The 5dδ level of LiHe⁴⁺ at R = 8 bohr

An electron in ℝ³ has H = −½Δ − 3/r_A − 2/r_B in atomic units, with A and B fixed 8 apart. In ξ = (r_A+r_B)/8 and η = (r_B−r_A)/8, 5dδ has axial angular momentum m = 2, 2 nodes in ξ and no node in η. We enclose the 5dδ eigenvalue E.

Bounds are rounded outwards (lower ones down, upper ones up). Gaps and percentages come from the printed numbers, unless stated otherwise.

At R = 0 the level is the 5d state of charge 5, at −1/2. At large R, 5dδ becomes A's n = 5 parabolic state with n₁ = 2, n₂ = 0, at −9/50.

With E = −(1/32)p², 2r_Ar_B(H−E) splits into
X = −∂(ξ²−1)∂ + 4/(ξ²−1) + p²(ξ²−1) − 40ξ on ξ > 1 and Y = −∂(1−η²)∂ + 4/(1−η²) + p²(1−η²) − 8η on |η| < 1.
Let α be X's third eigenvalue, and β Y's lowest. Both grow with p, and they cancel at the p of 5dδ. So any p and λ with α ≥ λ ≥ −β prove E ≥ −(1/32)p², and the reverse inequalities prove the reverse.

For a lower bound take p = 3.27 and λ = −12.3, and put ν = 40/2p = 2000/327 and x = 6.54(ξ−1). Expand in Laguerre functions, f = x e^(−x/2) Σ cₖLₖ⁽²⁾(x), whose squared norms go as the binomials C(k+2,2). X is the diagonal 13.08(k+3/2) − ν(ν−1) − 40, plus D†D with D = x d/dx + x/2 − 1673/327, minus 13.08/(x+13.08). D†D is a sum of squares that link neighbouring k. The last term is −1 plus more squares, since f²x/(x+13.08) is the minimum of (f−d)² + xd²/13.08 over a second series d with coefficients dₖ. Dropping the squares that reach k ≥ 5 can only lower X + 12.3. It leaves a diagonal tail ≥ 25.0 and this form, exact in the proof and rounded here:
−40.37c₀² − 81.88c₁² − 85.27c₂² − 11.32c₃² + 179.2c₄² + (4.116c₀ + 3c₁)² + 3(3.116c₁ + 4c₂)² + 6(2.116c₂ + 5c₃)² + 10(1.116c₃ + 6c₄)² + (c₀ − d₀)² + 3(c₁ − d₁)² + 6(c₂ − d₂)² + 10(c₃ − d₃)² + 15(c₄ − d₄)² + 0.2294(d₀ − d₁)² + 0.9174(d₁ − d₂)² + 2.294(d₂ − d₃)² + 4.587(d₃ − d₄)².
Gaussian elimination, here and below on the exact form, gives the pivots 1.23 (d₀), −23.2 (c₀), 4.11 (d₁), −36.5 (c₁), 9.02 (d₂), 28.9 (c₂), 16.2 (d₃), 19.2 (c₃), 18.1 (d₄), 317 (c₄). Each negative one counts an eigenvalue under λ, and with 2 negative pivots, α ≥ −12.3.

On series Σ (2l+1)uₗPₗ⁽²⁾(η) of associated Legendre functions, Y − 12.3 has the form Σ C(l+2,4)[(2l+1)(l²+l−20.3)uₗ² + 8(l+3)(uₗ−uₗ₊₁)² + 10.6929(l+3)(l+4)(uₗ−uₗ₊₂)²/(2l+3)]. Dropping the squares that reach l ≥ 8 leaves a tail ≥ 51.7 and this symmetric 6×6 band matrix:
l | diagonal | to l+1 | to l+2 | pivot
2 | 14.33 | −40 | −45.83 | 14.3
3 | 239.0 | −240 | −249.5 | 127
4 | 1902 | −840 | −816.5 | 692
5 | 9137 | −2240 | −2073 | 5126
6 | 27844 | −5040 | – | 23629
7 | 74586 | – | – | 71853
With no negative pivot, β ≥ 12.3 and E ≥ −(1/32)(3.27)² ≥ −0.3342.

For an upper bound keep every square, but set the coefficients with k ≥ 5 or l ≥ 8 to zero, which can only raise α and β. At p = 3.25, λ = −12.5 and ν = 80/13, X + 12.5 gives
−40.72c₀² − 83.15c₁² − 88.30c₂² − 17.16c₃² + 169.3c₄² + (4.154c₀ + 3c₁)² + 3(3.154c₁ + 4c₂)² + 6(2.154c₂ + 5c₃)² + 10(1.154c₃ + 6c₄)² + 15(0.1538c₄)² + (c₀ − d₀)² + 3(c₁ − d₁)² + 6(c₂ − d₂)² + 10(c₃ − d₃)² + 15(c₄ − d₄)² + 0.2308(d₀ − d₁)² + 0.9231(d₁ − d₂)² + 2.308(d₂ − d₃)² + 4.615(d₃ − d₄)² + 8.077d₄²,
with pivots 1.23 (d₀), −23.3 (c₀), 4.11 (d₁), −37.0 (c₁), 9.04 (d₂), 27.3 (c₂), 16.2 (d₃), 1.00 (c₃), 23.5 (d₄), −4693 (c₄), so α < −12.5. Y − 12.5 gives Σ C(l+2,4)[(2l+1)(l²+l−20.5)uₗ² + 8(l+3)(uₗ−uₗ₊₁)² + 10.5625(l+3)(l+4)(uₗ−uₗ₊₂)²/(2l+3)], which is about −1494 at (u₂, u₃, u₄, u₅, u₆, u₇) = (100, 26, 6, 1, 0, 0). So β < 12.5 and E < −0.3300.

Keeping N Laguerre and L Legendre terms, and tuning p, gives these bounds on E. The spreads are the distances between the two bounds on α, and on β, at the true p.
N | L | α spread | β spread | lower | upper | gap/(−E) | time
0 | 0 | – | – | −0.576 | none | – | 5 ms
4 | 2 | 0.2 | 11 | −0.418 | −0.323 | 29% | 8 ms
4 | 4 | 0.2 | 0.9 | −0.3382 | −0.3301 | 2.4% | 8 ms
5 | 6 | 9×10⁻⁵ | 0.005 | −0.331364 | −0.331328 | 0.011% | 8 ms
5 | 8 | 9×10⁻⁵ | 1×10⁻⁵ | −0.33132990 | −0.33132923 | 0.00020% | 8 ms
6 | 10 | 6×10⁻⁷ | 1×10⁻⁸ | −0.3313295490 | −0.3313295448 | 1.3×10⁻⁶% | 7 ms
The first row, with no squares, solves 14p + 20/p − 400/p² = 43. With long cuts but one whole group of squares omitted, the bound is −0.416 without D†D (26% too low), −0.398 without p²(1−η²) (20% too low), −0.370 without 8(1−η) (12% too low) and −0.3333 without the differences of the dₖ (0.59% too low).

Uncertified, the eigenfunctions of X and Y for 5dδ have ⟨ξ⟩ = 2.056, ⟨ξ²⟩ = 5.047, ⟨η⟩ = 0.472 and ⟨η²⟩ = 0.313. So ⟨1/r_A⟩ = (1/4)(2.056 + 0.472)/(5.047 − 0.313) = 0.134, ⟨1/r_B⟩ = (1/4)(2.056 − 0.472)/(5.047 − 0.313) = 0.0837. Their unrounded values give ⟨−½Δ⟩ = 0.236 and, by the virial theorem, dE/dR = 0.012.

Changing the number of η nodes from 0, cuts that reach a gap of 0.01% before rounding give:
level | ξ, η nodes | p | N | L | E
5dδ | 2, 0 | 3.3 | 5 | 7 | [−0.33134, −0.33132]
6fδ | 2, 1 | 3.0 | 6 | 7 | [−0.28783, −0.28781]
7gδ | 2, 2 | 2.8 | 6 | 7 | [−0.24808, −0.24805]
8hδ | 2, 3 | 2.6 | 7 | 8 | [−0.20343, −0.20341]
9iδ | 2, 4 | 2.3 | 7 | 9 | [−0.16216, −0.16215]